Raising a lower bound with dressed operators: 9 electrons in 6 orbitals of the radical O[S]

The radical HOS (SMILES O[S]). It lies in the xy plane. Bond lengths in Å: O–S 1.63. We keep 9 electrons in 6 localized ROHF/6-31G orbitals of the doublet, and freeze the other 16. Filled in the mean field: 1 = σ(O–S), 2 = s(S), 3 = pz(O), 4 = p(S). Half filled: 5 = pz(S). Empty: 6 = σ*(O–S).

Let a_p and b_p remove an up and a down electron from orbital p, and E_pq = a_p†a_q + b_p†b_q. Then H = Σ h_pq E_pq + ½ Σ (pq|rs) (E_pq E_rs − δ_qr E_ps) is defined by these rounded integrals, with h_pq = h_qp and (pq|rs) = (qp|rs) = (rs|pq). Any others are set to zero. That can drop small repulsion integrals, apart from their mean field, which we add to h. With that and the rounding, this H is only a model of the active space. Energies are in millihartree.
h11 = −4623, h22 = −3892, h33 = −3841, h44 = −3451, h55 = −3464, h66 = −3584, h12 = −268, h14 = 3, h16 = −143, h24 = −2, h26 = 254, h35 = 37
(11|11) = 730, (11|22) = 361, (11|33) = 597, (11|44) = 371, (11|55) = 393, (11|66) = 565, (22|22) = 548, (22|33) = 279, (22|44) = 478, (22|55) = 464, (22|66) = 417, (33|33) = 682, (33|44) = 290, (33|55) = 342, (33|66) = 475, (44|44) = 481, (44|55) = 416, (44|66) = 396, (55|55) = 459, (55|66) = 407, (66|66) = 509
(12|12) = 21, (13|13) = 52, (14|14) = 14, (15|15) = 11, (16|16) = 153, (23|23) = 9, (24|24) = 102, (25|25) = 96, (26|26) = 63, (34|34) = 3, (35|35) = 64, (36|36) = 20, (45|45) = 25, (46|46) = 23, (56|56) = 24
(11|12) = 33, (11|16) = 132, (11|26) = −82, (11|35) = −67, (22|12) = −6, (22|16) = −85, (22|24) = −2, (22|26) = 31, (22|35) = 62, (33|12) = 13, (33|16) = 161, (33|26) = −63, (33|35) = −127, (44|12) = 16, (44|16) = −67, (44|24) = 3, (44|26) = −12, (44|35) = 46, (55|12) = 13, (55|16) = −42, (55|26) = −15, (55|35) = 40, (66|12) = 16, (66|16) = 51, (66|26) = −38, (66|35) = −24
(12|16) = −13, (12|26) = −33, (12|35) = 5, (13|15) = −3, (13|23) = 3, (13|25) = 17, (13|36) = 20, (13|56) = −21, (14|24) = 15, (14|46) = −17, (15|23) = 5, (15|25) = 9, (15|36) = −12, (15|56) = −10, (16|26) = −18, (16|35) = −78, (23|25) = 28, (23|36) = −5, (23|56) = −6, (24|46) = −19, (25|36) = −7, (25|56) = −17, (26|35) = 12, (34|45) = 8

E₀ is the lowest energy of this finite-basis H for 9 electrons with total spin 1/2. ⟨H⟩ is linear in the moments γ_pq = ⟨E_pq⟩ and Γ(pq|rs) = ⟨E_pq E_rs⟩ − δ_qr γ_ps, the spin-free one- and two-electron reduced density matrices (RDMs). As H is real, we can take the state to be real, with γ_pq = γ_qp and Γ(pq|rs) = Γ(rs|pq) = Γ(qp|sr). Minimizing ⟨H⟩ over all values of the moments that meet a chosen set of necessary conditions is a semidefinite program, and gives a lower bound (the variational 2-RDM method, or bootstrap).

Our operators are the excitations E_pq, the triplet excitations M_pq = √6 b_p†a_q, the singlet pairs S_pq = b_q a_p + b_p a_q, the triplet pairs T_pq = √6 a_q a_p, the hole pairs S† and T†, and c_p = √2 a_p and c†. The square roots only clear fractions. Averaging a state over all directions of its spin leaves γ and Γ unchanged, so we always do so, for trial states too. Then γ and Γ determine the averages of our operators' products, through ⟨a_p†a_q⟩ = γ_pq/2, ⟨a_p†b_r†b_s a_q⟩ = [2Γ(pq|rs) + Γ(ps|rq)]/6 and ⟨a_p†a_r†a_s a_q⟩ = [Γ(pq|rs) − Γ(ps|rq)]/6, and the same with a and b exchanged.

The N-representability conditions that we impose are:
- Sum rules, two for the number of electrons and one for the total spin: Σ γ_pp = 9, Σ_r Γ(pq|rr) = 8γ_pq and Σ Γ(pq|qp) = −24.
- The square O†O has ⟨O†O⟩ ≥ 0 for every real combination O of the operators in a chosen basis, so that their moment matrix ⟨A†B⟩ is positive semidefinite. It has a block for each type of operator, and the constant 1 counts as type E. Complete blocks give the P (S, T), Q (S†, T†) and G (E, M) conditions.

For a cubic operator O, the three-body terms cancel in the anticommutator {O†, O} = O†O + OO†, which we take as its square. So ⟨{O†, O}⟩ ≥ 0 is one more condition on the same moments (Erdahl). Cubic operators in the basis get blocks of their own, with entries ⟨{A†, B}⟩. The blocks Ec and Ma hold the products E_pq c_r (spin 1/2) and M_pq a_r (spin 3/2), and if complete they give the T2 condition. Sc and Ta hold S_pq c_r (spin 1/2) and T_pq a_r (spin 3/2), and give T1. Not all are independent, as S_pq c_r + S_qr c_p + S_rp c_q = 0.

This H is small enough to diagonalize, so we do that first. To make a trial state, we take the main kets of the exact lowest state, and optimize and round their amplitudes. This trial state, which we don't normalize, gives an upper bound. In its kets, pq creates the singlet pair a_p†b_q† + a_q†b_p†, pp creates a_p†b_p†, and a lone p creates a_p†.
ψ = 500|11 22 33 44 5⟩ − 45|22 33 44 66 5⟩ − 41|11 22 44 55 3⟩ − 30|16 22 44 55 3⟩ − 20|11 33 44 66 5⟩ + 16|11 26 44 55 3⟩ − 13|12 33 44 66 5⟩ − 12|11 22 33 66 5⟩ + 10|11 25 33 44 6⟩ − 8|11 22 44 66 5⟩ − 7|22 44 55 66 3⟩ + 6|13 22 44 55 6⟩ + 4|11 44 55 66 3⟩ + 4|15 22 33 44 6⟩ + 3|11 22 55 66 3⟩ − 2|12 44 55 66 3⟩
Its energy is U ≈ −20530.449, and its correlation energy, counted from its first ket, is 29. The orbitals hold 1.97, 1.99, 1.98, 2.00, 1.02 and 0.04 electrons. By the gap we mean U minus the lower bound, and by a gain or loss a rise or fall of the lower bound. We also use E₀ to judge our progress and decide when to stop.

We start with every linear and quadratic operator in the basis. The bound is then −20532.014.

The solver's cost grows with the size of the moment matrix, so here we add dressed operators: fixed combinations of up to 7 terms, each of which takes only one row. To find candidates, we take the matrix that each cubic block would have if it were complete, as 1 − θ times its value at the minimizer plus θ times its value in ψ. We search it for small submatrices with a negative eigenvalue, and round the lowest eigenvectors of the most promising. There are three ways to use each: imposing only its own square, adding it to the basis as one operator, so that it can mix with the others in its block, and adding each of its terms separately. Each way includes the one before. At each step we try each candidate as one operator, and keep the one that gains most. Afterwards we compare the three ways for the winner and a random sample of the others. Choices are made before rounding, and ties or very near ties are broken arbitrarily. Gains, losses and computed bounds follow from the rounded gaps, so a very small gain or loss shows as zero. Moments, matrix entries, weights and other diagnostics are each rounded from unrounded values, so they can disagree in the last digits, or show as zero when small. Numbers are computed in floating point unless they are called proved. Proved bounds are rounded outwards, and the windows between them come from the printed numbers, as do percentages. By the minimizer we mean the optimal moments, taken near their analytic centre if they aren't unique.

The dual solution is a certificate: it writes ⟨H⟩ as the bound plus nonnegative terms, such as weighted squares. A term's slack is its value in ψ, so the slacks add up to the gap and show where the bound, or ψ, falls short. In a tight certificate, an operator's square can therefore have a large weight only if the operator nearly annihilates ψ. A certificate's split into squares isn't unique, so squares that we quote in different places can come from different splits. If a square averages to −v at the minimizer, forcing it up to zero should raise the bound by about kv²/2, where k is its stiffness. A new operator often gains more than that, since it allows other squares too. One extra solve gives the stiffness of every square: 1/k = gᵀ(∇²Φ)⁻¹g, where g is the gradient of that average with respect to the independent moments, and Φ = −μ Σ log det is the interior-point solver's barrier, summed over the blocks and scalar inequalities, at the central path's point with μ = gap/200.

Step 1. The gap is 1.565. We try 9 candidates, and show 5.
Slack in each block or other part of the certificate, leaving out any that rounds to zero: E 0.58, M 0.27, S 0.07, S† 0.37, T† 0.28.
Terms with most slack, taking at most one from each block: the square of E16 + 0.41 E11 − 0.4 E35 − 1.49 + … with weight 353 has 0.38; the square of T16† + 0.31 T26† + 0.26 T35† − 0.07 T12† + … with weight 100 has 0.13; the square of M26 + 0.61 M16 + 0.23 M21 − 0.21 M22 + … with weight 116 has 0.13.
The off-diagonal moments that lower the minimizer's energy most, relative to ψ, are Γ(16|22) = 0.018 (0.010 in ψ; coefficient −170 in ⟨H⟩, counting every term with this moment), γ16 = 0.009 (0.005 in ψ; coefficient −286 in ⟨H⟩), Γ(16|44) = 0.017 (0.010 in ψ; coefficient −134 in ⟨H⟩) and Γ(16|16) = −0.178 (−0.172 in ψ; coefficient 153 in ⟨H⟩).
The minimizer has Γ(15|51) = −1.007 (−1.000 in ψ; coefficient 11 in ⟨H⟩) and Γ(15|52) = −0.003 (−0.007 in ψ; coefficient 18 in ⟨H⟩). For A = E51c6, B = E52c6, C = E56c1 and D = E51c1,
⟨{A†, A}⟩ = 2γ55 + Γ(11|66) + 2Γ(15|51) − Γ(55|66) = 0.002
⟨{A†, B}⟩ = Γ(12|66) + 2Γ(15|52) = 0.011, ⟨{B†, B}⟩ = 2γ55 + Γ(22|66) + 2Γ(25|52) − Γ(55|66) = 0.019
⟨{A†, C}⟩ = −γ55 − Γ(15|51) + Γ(16|61) − Γ(56|65) = 0.008, ⟨{B†, C}⟩ = −Γ(15|52) + Γ(16|62) = −0.012, ⟨{C†, C}⟩ = 2γ55 − Γ(11|55) + Γ(11|66) + 2Γ(56|65) = 0.019
⟨{A†, D}⟩ = Γ(11|16) − Γ(15|56) − Γ(16|55) = −0.040, ⟨{B†, D}⟩ = Γ(12|16) = 0.00, ⟨{C†, D}⟩ = Γ(11|16) + Γ(15|56) = 0.03, ⟨{D†, D}⟩ = γ55 + Γ(11|11) − Γ(11|55) = 0.98
So O = A − 0.6B − 0.5C + 0.1D has ⟨{O†, O}⟩ = −0.016, against 0.021 in ψ.
θ | O | ⟨{O†, O}⟩ | in ψ | k | kv²/2 | gain from its square | as one operator | as separate terms
0 | E51c6 − 0.5 E52c6 − 0.5 E56c1 + 0.2 E56c2 + 0.1 E51c1 | −0.017 | 0.019 | 1100 | 0.16 | 0.103 | 0.103 | 0.179
0 | E51c6 − 0.6 E52c6 − 0.5 E56c1 | −0.014 | 0.015 | 1100 | 0.11 | 0.077 | 0.077 | 0.097
0 | E51c6 − 0.6 E52c6 − 0.5 E56c1 + 0.1 E51c1 | −0.016 | 0.021 | 1000 | 0.13 | 0.081 | 0.081 | 0.152
0 | M61a6 − 0.4 M62a6 + 0.2 M53a6 + 0.04 M55a6 + 0.03 M35a6 | −0.0067 | 0.0072 | 3500 | 0.079 | 0.095 | 0.095 | 0.116
0.7 | S66c1 + 0.3 S35c6 + 0.25 S55c1 − 0.25 S66c2 − 0.23 S55c6 + 0.035 S22c1 + 0.026 S44c1 | −0.0076 | 0.0030 | 1200 | 0.035 | 0.039 | 0.039 | 0.050
We keep E51c6 − 0.5 E52c6 − 0.5 E56c1 + 0.2 E56c2 + 0.1 E51c1. Since E56c2 takes an electron from the nearly empty σ*(O–S), and its adjoint puts an electron into the nearly full s(S), both nearly annihilate ψ, and its square averages to only 0.022 there.

Step 2. The gap is 1.462. We try 11 candidates, and show 5.
The minimizer has Γ(46|46) = −0.062 (−0.048 in ψ; coefficient 23 in ⟨H⟩) and Γ(46|64) = −0.0349 (−0.0341 in ψ; coefficient 23 in ⟨H⟩). For A = E41c6, B = E46c1, C = E64c1 and D = E61c4,
⟨{A†, A}⟩ = 2γ44 + Γ(11|66) + 2Γ(14|41) − Γ(44|66) = 0.0115
⟨{A†, B}⟩ = −γ44 − Γ(14|41) + Γ(16|61) − Γ(46|64) = 0.0070, ⟨{B†, B}⟩ = 2γ44 − Γ(11|44) + Γ(11|66) + 2Γ(46|64) = 0.0116
⟨{A†, C}⟩ = −Γ(46|46) = 0.062, ⟨{B†, C}⟩ = 2Γ(46|46) = −0.125, ⟨{C†, C}⟩ = 2γ66 + Γ(11|44) − Γ(11|66) + 2Γ(46|64) = 3.92
⟨{A†, D}⟩ = −Γ(46|46) = 0.062, ⟨{B†, D}⟩ = −Γ(46|46) = 0.062, ⟨{C†, D}⟩ = −γ66 + Γ(14|41) − Γ(16|61) − Γ(46|64) = −1.97, ⟨{D†, D}⟩ = 2γ66 + Γ(11|44) + 2Γ(16|61) − Γ(44|66) = 3.94
So O = A − B − 0.06C − 0.03D has ⟨{O†, O}⟩ = −0.0028, against 0.0018 in ψ.
θ | O | ⟨{O†, O}⟩ | in ψ | k | kv²/2 | gain from its square | as one operator | as separate terms
0 | E41c6 − E46c1 − 0.06 E64c1 − 0.03 E61c4 | −0.0028 | 0.0018 | 1300 | 0.005 | 0.010 | 0.010 | 0.011
0 | E51c6 − 0.8 E56c1 − 0.4 E32c6 − 0.4 E52c6 + 0.3 E56c2 | −0.0080 | 0.011 | 1300 | 0.042 | 0.039 | 0.091 | 0.129
0 | M61a6 − 0.4 M62a6 + 0.1 M53a6 + 0.02 M35a6 + 0.02 M55a6 + 0.01 M61a2 | −0.0035 | 0.0035 | 8000 | 0.049 | 0.068 | 0.068 | 0.071
0.7 | M31a6 + 0.3 M51a6 − 0.1 M52a6 − 0.03 M51a2 − 0.02 M61a3 | −0.0024 | 0.00031 | 9500 | 0.027 | 0.030 | 0.030 | 0.044
0 | S66c1 + 0.2 S55c1 + 0.05 S22c1 + 0.03 S11c2 + 0.03 S44c1 + 0.02 S33c1 | −0.0046 | 0.0062 | 3900 | 0.041 | 0.039 | 0.039 | 0.086
We keep E51c6 − 0.8 E56c1 − 0.4 E32c6 − 0.4 E52c6 + 0.3 E56c2. Since E52c6 takes an electron from the nearly empty σ*(O–S), and its adjoint puts an electron into the nearly full s(S), both nearly annihilate ψ, and its square averages to only 0.024 there.

Step 3. The gap is 1.371. We try 11 candidates, and show 5.
The minimizer has Γ(66|66) = 0.0267 (0.0237 in ψ) and Γ(15|56) = 0.027 (0.003 in ψ; coefficient −20 in ⟨H⟩). For A = M61a6, B = M11a2, C = M55a6 and D = M35a6,
⟨{A†, A}⟩ = 3γ66 − Γ(11|66) − 2Γ(16|61) − 3Γ(66|66) = 0.0060
⟨{A†, B}⟩ = −Γ(12|66) − 2Γ(16|62) = 0.0127, ⟨{B†, B}⟩ = 3γ11 − 3Γ(11|11) − Γ(11|22) − 2Γ(12|21) = 0.029
⟨{A†, C}⟩ = −2Γ(15|56) − Γ(16|55) = −0.077, ⟨{B†, C}⟩ = 0, ⟨{C†, C}⟩ = 3γ55 − 3Γ(55|55) − Γ(55|66) − 2Γ(56|65) = 2.94
⟨{A†, D}⟩ = −2Γ(15|36) − Γ(16|35) = −0.057, ⟨{B†, D}⟩ = 0, ⟨{C†, D}⟩ = 3γ35 − 3Γ(35|55) − 2Γ(35|66) − Γ(36|65) = 0.00, ⟨{D†, D}⟩ = 3γ33 − 2Γ(33|55) − 2Γ(33|66) − Γ(35|53) − Γ(36|63) + Γ(55|66) − Γ(56|65) = 2.93
So O = A − 0.4B + 0.03C + 0.02D has ⟨{O†, O}⟩ = −0.0026, against 0.0049 in ψ.
θ | O | ⟨{O†, O}⟩ | in ψ | k | kv²/2 | gain from its square | as one operator | as separate terms
0 | M11a3 − 0.8 M63a6 + 0.6 M11a5 − 0.3 M12a3 − 0.3 M65a6 − 0.2 M23a6 + 0.02 M61a3 | −0.0066 | 0.0035 | 3900 | 0.085 | 0.099 | 0.099 | 0.117
0 | M11a3 − 0.7 M63a6 + 0.5 M11a5 − 0.4 M65a6 − 0.3 M12a3 | −0.0034 | 0.0055 | 4800 | 0.028 | 0.036 | 0.036 | 0.043
0.7 | M31a6 + 0.3 M51a6 − 0.03 M51a2 − 0.02 M61a3 | −0.0027 | 0.00069 | 7900 | 0.029 | 0.031 | 0.031 | 0.046
0 | M61a6 − 0.3 M11a2 + 0.3 M21a2 + 0.03 M55a6 + 0.02 M35a6 | −0.0034 | 0.0047 | 8200 | 0.047 | 0.056 | 0.056 | 0.066
0 | M61a6 − 0.4 M11a2 + 0.03 M55a6 + 0.02 M35a6 | −0.0026 | 0.0049 | 8000 | 0.027 | 0.035 | 0.035 | 0.041
We keep M11a3 − 0.8 M63a6 + 0.6 M11a5 − 0.3 M12a3 − 0.3 M65a6 − 0.2 M23a6 + 0.02 M61a3.

Step 4. The gap is 1.272. We try 9 candidates, and show 5.
The minimizer has Γ(26|26) = −0.090 (−0.079 in ψ; coefficient 63 in ⟨H⟩) and Γ(22|66) = 0.0596 (0.0586 in ψ). For A = M21a6, B = M11a6, C = M31a5 and D = M61a2,
⟨{A†, A}⟩ = 3γ22 − 2Γ(11|22) + Γ(11|66) − Γ(12|21) − Γ(16|61) − 2Γ(22|66) − Γ(26|62) = 0.01326
⟨{A†, B}⟩ = 3γ12 − 3Γ(11|12) − 2Γ(12|66) − Γ(16|62) = −0.00519, ⟨{B†, B}⟩ = 3γ11 − 3Γ(11|11) − Γ(11|66) − 2Γ(16|61) = 0.0058
⟨{A†, C}⟩ = −2Γ(23|56) − Γ(26|53) = 0.0077, ⟨{B†, C}⟩ = −2Γ(13|56) − Γ(16|53) = −0.0003, ⟨{C†, C}⟩ = 3γ33 − 2Γ(11|33) + Γ(11|55) − Γ(13|31) − Γ(15|51) − 2Γ(33|55) − Γ(35|53) = 0.067
⟨{A†, D}⟩ = −3Γ(26|26) = 0.2688, ⟨{B†, D}⟩ = −3Γ(16|26) = −0.144, ⟨{C†, D}⟩ = −2Γ(25|36) − Γ(26|35) = −0.006, ⟨{D†, D}⟩ = 3γ66 + Γ(11|22) − 2Γ(11|66) − Γ(12|21) − Γ(16|61) − 2Γ(22|66) − Γ(26|62) = 5.86
So O = A − 0.5B − 0.1C − 0.06D has ⟨{O†, O}⟩ = −0.00087, against 0.0013 in ψ.
θ | O | ⟨{O†, O}⟩ | in ψ | k | kv²/2 | gain from its square | as one operator | as separate terms
0 | M61a6 − 0.4 M11a2 + 0.3 M21a6 + 0.1 M53a6 + 0.03 M55a6 + 0.02 M35a6 | −0.0023 | 0.0031 | 5200 | 0.014 | 0.017 | 0.017 | 0.018
0 | M61a6 − 0.4 M11a2 + 0.3 M21a6 + 0.02 M35a6 + 0.02 M55a6 | −0.0019 | 0.0031 | 5500 | 0.010 | 0.012 | 0.012 | 0.013
0.7 | M44a6 − 0.7 M11a6 + 0.25 M12a6 − 0.11 M33a6 + 0.1 M21a6 − 0.01 M35a6 − 0.005 M51a5 | −0.00036 | 0.000066 | 1200 | <0.001 | 0.001 | 0.001 | 0.002
0.7 | M44a6 − 0.65 M11a6 + 0.19 M12a6 − 0.1 M33a6 − 0.009 M35a6 − 0.007 M51a5 | −0.00029 | 0.000067 | 1300 | <0.001 | 0.001 | 0.001 | 0.001
0 | M21a6 − 0.5 M11a6 − 0.1 M31a5 − 0.06 M61a2 | −0.00087 | 0.0013 | 12000 | 0.005 | 0.003 | 0.003 | 0.004
We keep M61a6 − 0.4 M11a2 + 0.3 M21a6 + 0.1 M53a6 + 0.03 M55a6 + 0.02 M35a6.

Step 5. The gap is 1.255. We try 9 candidates, and show 5.
For A = E45c4 and B = E44c5,
⟨{A†, A}⟩ = 2γ44 − Γ(44|44) + Γ(44|55) + 2Γ(45|54) = 1.99734
⟨{A†, B}⟩ = −γ44 − Γ(44|44) = −3.99597, ⟨{B†, B}⟩ = 2γ44 + 2Γ(44|44) = 7.9919
So O = A + 0.5B has ⟨{O†, O}⟩ = −0.00066, against 0 in ψ.
θ | O | ⟨{O†, O}⟩ | in ψ | k | kv²/2 | gain from its square | as one operator | as separate terms
0 | E45c4 + 0.5 E44c5 | −0.00066 | 0 | 5100 | 0.001 | 0.004 | 0.004 | 0.004
0 | M12a6 − 0.6 M22a6 + 0.6 M61a6 + 0.2 M53a6 + 0.11 M61a2 + 0.03 M55a6 | −0.0019 | 0.0025 | 4600 | 0.008 | 0.005 | 0.016 | 0.018
0 | M31a6 + 0.7 M51a6 + 0.2 M31a2 − 0.02 M61a3 | −0.0026 | 0.0016 | 4800 | 0.016 | 0.017 | 0.018 | 0.018
0 | M21a6 − 0.6 M11a6 − 0.1 M31a5 − 0.1 M53a6 − 0.06 M61a2 | −0.0011 | 0.0015 | 9300 | 0.006 | 0.004 | 0.005 | 0.008
0 | S66c1 + 0.1 S55c1 + 0.05 S22c1 + 0.03 S44c1 + 0.02 S11c2 + 0.02 S33c1 | −0.0038 | 0.0032 | 5800 | 0.042 | 0.059 | 0.059 | 0.075
We keep S66c1 + 0.1 S55c1 + 0.05 S22c1 + 0.03 S44c1 + 0.02 S11c2 + 0.02 S33c1. To see why S66c1 and S22c1 go together, note that S66c1|11 33 44 66 5⟩ = S22c1|11 22 33 44 5⟩. These kets have amplitudes −20 and 500 in ψ, so they cancel in S66c1 + 0.04 S22c1. Its square averages to 0.012 in ψ, against 0.025 for S66c1 alone.

Step 6. The gap is 1.196. We try 9 candidates, and show 6.
The minimizer has Γ(44|66) = 0.0702 (0.0681 in ψ) and Γ(46|46) = −0.061 (−0.048 in ψ; coefficient 23 in ⟨H⟩). For A = M41a6 and B = M61a4,
⟨{A†, A}⟩ = 3γ44 − 2Γ(11|44) + Γ(11|66) − Γ(14|41) − Γ(16|61) − 2Γ(44|66) − Γ(46|64) = 0.00511
⟨{A†, B}⟩ = −3Γ(46|46) = 0.182, ⟨{B†, B}⟩ = 3γ66 + Γ(11|44) − 2Γ(11|66) − Γ(14|41) − Γ(16|61) − 2Γ(44|66) − Γ(46|64) = 5.86
So O = A − 0.03B has ⟨{O†, O}⟩ = −0.00054, against 0.00090 in ψ.
θ | O | ⟨{O†, O}⟩ | in ψ | k | kv²/2 | gain from its square | as one operator | as separate terms
0 | M41a6 − 0.03 M61a4 | −0.00054 | 0.00090 | 19000 | 0.003 | 0.005 | 0.005 | 0.005
0 | M22a5 + 0.5 M11a3 + 0.5 M12a5 + 0.5 M21a5 − 0.4 M63a6 + 0.2 M11a5 + 0.2 M22a3 | −0.0022 | 0.0013 | 6200 | 0.015 | 0.017 | 0.045 | 0.062
0.7 | M11a6 − 0.9 M44a6 − 0.35 M12a6 + 0.16 M33a6 − 0.15 M21a6 + 0.01 M35a6 + 0.006 M51a5 | −0.0012 | 0.00014 | 1600 | 0.001 | 0.004 | 0.004 | 0.026
0.7 | M11a6 − M44a6 − 0.3 M12a6 + 0.16 M33a6 + 0.01 M35a6 + 0.01 M51a5 | −0.0012 | 0.00018 | 1200 | 0.001 | 0.004 | 0.004 | 0.018
0 | M12a6 + 0.5 M61a6 + 0.2 M53a6 + 0.1 M61a2 + 0.02 M55a6 | −0.0010 | 0.0024 | 13000 | 0.007 | 0.006 | 0.020 | 0.025
0 | S66c1 + 0.04 S22c1 + 0.03 S44c1 + 0.026 S11c2 + 0.02 S33c1 | −0.00093 | 0.0011 | 3100 | 0.001 | 0.001 | 0.009 | 0.016
We keep M22a5 + 0.5 M11a3 + 0.5 M12a5 + 0.5 M21a5 − 0.4 M63a6 + 0.2 M11a5 + 0.2 M22a3.

Step 7. The gap is 1.151. We try 10 candidates, and show 5.
Slack by part: E 0.41, M 0.10, S† 0.21, T† 0.14, Ec 0.10, Ma 0.12, Sc 0.07.
Terms with most slack: the square of E16 + 0.42 E33 − 0.38 E35 − 1.55 + … with weight 353 has 0.37; the square of S25† + 0.48 S13† + 0.46 S15† + 0.33 S23† + … with weight 112 has 0.12; the square of E51c6 − 0.71 E56c1 − 0.43 E52c6 − 0.29 E32c6 + … with weight 10 has 0.10.
For A = E43c4 and B = E44c3,
⟨{A†, A}⟩ = 2γ44 + Γ(33|44) + 2Γ(34|43) − Γ(44|44) = 1.99749
⟨{A†, B}⟩ = −γ44 − Γ(44|44) = −3.99615, ⟨{B†, B}⟩ = 2γ44 + 2Γ(44|44) = 7.9923
So O = A + 0.5B has ⟨{O†, O}⟩ = −0.00059, against 0 in ψ.
θ | O | ⟨{O†, O}⟩ | in ψ | k | kv²/2 | gain from its square | as one operator | as separate terms
0 | E43c4 + 0.5 E44c3 | −0.00059 | 0 | 4800 | 0.001 | 0.004 | 0.004 | 0.004
0 | M12a6 + 0.6 M61a6 − 0.5 M22a6 + 0.4 M11a6 + 0.2 M53a6 + 0.12 M61a2 + 0.03 M55a6 | −0.0031 | 0.0028 | 7800 | 0.037 | 0.041 | 0.053 | 0.056
0.7 | M11a6 − 0.8 M44a6 − 0.5 M12a6 − 0.5 M21a6 + 0.18 M33a6 − 0.1 M11a2 + 0.01 M35a6 | −0.0017 | 0.00024 | 1900 | 0.003 | 0.005 | 0.005 | 0.021
0 | M21a6 + 0.6 M12a6 − 0.5 M11a6 + 0.3 M11a2 − 0.1 M31a5 | −0.0011 | 0.0015 | 12000 | 0.007 | 0.010 | 0.011 | 0.017
0 | S66c2 − 0.2 S16c2 + 0.09 S11c2 + 0.03 S22c1 + 0.03 S44c2 + 0.02 S33c2 | −0.0033 | 0.0018 | 3500 | 0.019 | 0.016 | 0.031 | 0.049
We keep M12a6 + 0.6 M61a6 − 0.5 M22a6 + 0.4 M11a6 + 0.2 M53a6 + 0.12 M61a2 + 0.03 M55a6. Note that M12a6|22 33 44 66 5⟩ = M61a2|11 22 33 44 5⟩. These kets have amplitudes −45 and 500 in ψ, so they cancel in M12a6 + 0.09 M61a2. Its square averages to 0.0044 in ψ, against 0.050 for M12a6 alone.

Step 8. The gap is 1.098. We try 12 candidates, and show 5.
The minimizer has Γ(46|46) = −0.061 (−0.048 in ψ; coefficient 23 in ⟨H⟩) and Γ(46|64) = −0.0347 (−0.0341 in ψ; coefficient 23 in ⟨H⟩). For A = E41c6, B = E46c1, C = E14c6 and D = E64c1,
⟨{A†, A}⟩ = 2γ44 + Γ(11|66) + 2Γ(14|41) − Γ(44|66) = 0.0112
⟨{A†, B}⟩ = −γ44 − Γ(14|41) + Γ(16|61) − Γ(46|64) = 0.00726, ⟨{B†, B}⟩ = 2γ44 − Γ(11|44) + Γ(11|66) + 2Γ(46|64) = 0.0114
⟨{A†, C}⟩ = 2Γ(14|14) = 0.0112, ⟨{B†, C}⟩ = −Γ(14|14) = −0.0056, ⟨{C†, C}⟩ = 2γ11 − Γ(11|66) + 2Γ(14|41) + Γ(44|66) = 0.044
⟨{A†, D}⟩ = −Γ(46|46) = 0.061, ⟨{B†, D}⟩ = 2Γ(46|46) = −0.122, ⟨{C†, D}⟩ = −Γ(16|16) = 0.18, ⟨{D†, D}⟩ = 2γ66 + Γ(11|44) − Γ(11|66) + 2Γ(46|64) = 3.92
So O = A − B − 0.2C − 0.04D has ⟨{O†, O}⟩ = −0.0024, against 0.0029 in ψ.
θ | O | ⟨{O†, O}⟩ | in ψ | k | kv²/2 | gain from its square | as one operator | as separate terms
0 | E41c6 − E46c1 − 0.2 E14c6 − 0.04 E64c1 | −0.0024 | 0.0029 | 1000 | 0.003 | 0.006 | 0.006 | 0.006
0 | M31a6 + 0.5 M51a6 + 0.2 M31a2 − 0.02 M61a3 | −0.0014 | 0.00064 | 7100 | 0.007 | 0.008 | 0.008 | 0.010
0 | M31a6 + 0.5 M51a6 + 0.24 M31a2 + 0.15 M13a6 | −0.00036 | 0.0012 | 6800 | <0.001 | 0.001 | 0.001 | 0.002
0.7 | S66c1 + 0.1 S12c6 + 0.04 S22c1 + 0.026 S11c2 + 0.026 S44c1 + 0.02 S33c1 | −0.0032 | 0.00070 | 3200 | 0.016 | 0.010 | 0.022 | 0.031
0.7 | S66c1 + 0.04 S22c1 + 0.026 S44c1 + 0.025 S11c2 + 0.02 S33c1 | −0.0030 | 0.00088 | 3300 | 0.015 | 0.009 | 0.020 | 0.027
We keep S66c1 + 0.1 S12c6 + 0.04 S22c1 + 0.026 S11c2 + 0.026 S44c1 + 0.02 S33c1.

Step 9. The gap is 1.076. We try 8 candidates, and show 4.
The minimizer has Γ(44|66) = 0.0708 (0.0681 in ψ) and Γ(14|14) = 0.0054 (0.0040 in ψ; coefficient 14 in ⟨H⟩). For A = M41a6 and B = M14a6,
⟨{A†, A}⟩ = 3γ44 − 2Γ(11|44) + Γ(11|66) − Γ(14|41) − Γ(16|61) − 2Γ(44|66) − Γ(46|64) = 0.00436
⟨{A†, B}⟩ = −3Γ(14|14) = −0.0161, ⟨{B†, B}⟩ = 3γ11 − 2Γ(11|44) − 2Γ(11|66) − Γ(14|41) − Γ(16|61) + Γ(44|66) − Γ(46|64) = 0.0537
So O = A + 0.3B has ⟨{O†, O}⟩ = −0.00047, against 0.0017 in ψ.
θ | O | ⟨{O†, O}⟩ | in ψ | k | kv²/2 | gain from its square | as one operator | as separate terms
0 | E45c4 + 0.5 E44c5 | −0.00051 | 0 | 6000 | 0.001 | 0.004 | 0.004 | 0.004
0 | M41a6 + 0.3 M14a6 | −0.00047 | 0.0017 | 13000 | 0.001 | 0.002 | 0.002 | 0.002
0 | M31a6 + 0.6 M51a6 + 0.2 M31a2 − 0.1 M52a6 − 0.02 M61a3 | −0.00078 | 0.00074 | 5800 | 0.002 | 0.003 | 0.005 | 0.006
0 | S66c1 + 0.4 S35c6 + 0.4 S55c1 − 0.4 S55c6 + 0.04 S22c1 + 0.03 S11c2 + 0.03 S44c1 | −0.0065 | 0.0056 | 260 | 0.005 | 0.005 | 0.021 | 0.024
We keep S66c1 + 0.4 S35c6 + 0.4 S55c1 − 0.4 S55c6 + 0.04 S22c1 + 0.03 S11c2 + 0.03 S44c1.

Step 10. The gap is 1.055. We try 6 candidates, and show 4.
The minimizer has Γ(44|66) = 0.0705 (0.0681 in ψ) and Γ(46|46) = −0.060 (−0.048 in ψ; coefficient 23 in ⟨H⟩). For A = M41a6 and B = M61a4,
⟨{A†, A}⟩ = 3γ44 − 2Γ(11|44) + Γ(11|66) − Γ(14|41) − Γ(16|61) − 2Γ(44|66) − Γ(46|64) = 0.0045
⟨{A†, B}⟩ = −3Γ(46|46) = 0.180, ⟨{B†, B}⟩ = 3γ66 + Γ(11|44) − 2Γ(11|66) − Γ(14|41) − Γ(16|61) − 2Γ(44|66) − Γ(46|64) = 5.86
So O = A − 0.03B has ⟨{O†, O}⟩ = −0.0010, against 0.00090 in ψ.
θ | O | ⟨{O†, O}⟩ | in ψ | k | kv²/2 | gain from its square | as one operator | as separate terms
0 | E45c4 + 0.5 E44c5 | −0.00052 | 0 | 6000 | 0.001 | 0.004 | 0.004 | 0.004
0 | E43c4 + 0.5 E44c3 | −0.00041 | 0 | 4700 | <0.001 | 0.002 | 0.002 | 0.002
0 | M41a6 − 0.03 M61a4 | −0.0010 | 0.00090 | 20000 | 0.010 | 0.013 | 0.013 | 0.014
0 | M32a6 + 0.9 M31a2 + 0.5 M52a6 − 0.2 M12a3 − 0.02 M62a3 | −0.0021 | 0.0032 | 2000 | 0.004 | 0.006 | 0.007 | 0.016
We keep M41a6 − 0.03 M61a4. Note that M41a6|11 22 33 66 5⟩ = −M61a4|11 22 33 44 5⟩. These kets have amplitudes −12 and 500 in ψ, so they cancel in M41a6 − 0.024 M61a4. Its square averages to 0.00071 in ψ, against 0.0042 for M41a6 alone.

With 10 dressed operators, the bound is −20531.491 and the gap is 1.042. We stop here to keep the program small. The operators' squares alone would leave a gap of 1.139, and their separate terms (38 operators) would leave 1.004.
For comparison, a greedy search with up to 10 plain operators, which also adds many operators at once and prunes them, picks these, with the gap after each: E51c1, E51c6, E52c6 and E56c1 → 1.413; E32c6 → 1.363; E56c2 → 1.333. It takes two more steps, to a gap of 1.313 with 8 operators added in all, but we undo them because they gain less per operator than this search's threshold for a last step, about 1.5% of the gap. For the dressed operators the threshold was 0.5%, so the comparison isn't on equal terms.

Completing every cubic block would leave a gap of 0.115.

The sum-of-squares certificate for the conditions that we chose, rounded to rational numbers and verified in exact arithmetic, proves E₀ ≥ −20531.492. These are some of its main squares:
weight | operator | slack
354 | E16 + 0.39 E33 − 0.37 E35 − 1.42 + … | 0.37
237 | S26† + 0.5 S16† − 0.17 S12† − 0.05 S44† + … | 0.001
179 | S13† + 0.22 S36† + 0.18 S25† − 0.08 S56† + … | 0.02
130 | M26 + 0.52 M16 + 0.12 M21 − 0.12 M22 + … | 0.09
117 | S11† + 0.23 S12† + 0.21 S16† + 0.19 S22† + … | 0.02
45 | T36† − 0.77 T15† + 0.22 T23† + 0.18 T25† + … | 0.01
The operator S26† + 0.4 S16† puts an electron into the combination of orbitals φ2 + 0.4φ1 (where φ_p is orbital p), which already holds 2.00 electrons. So its square averages to only 0.00064 in ψ, against 0.0044 for S26† alone.

With the trial state, we have proved −20531.492 ≤ E₀ ≤ −20530.449, a window of 1.043, or 3.6% of ψ's correlation energy. Our earlier diagonalization gave E₀ ≈ −20530.478, so the lower bound is off by 1.014 and the upper by 0.029.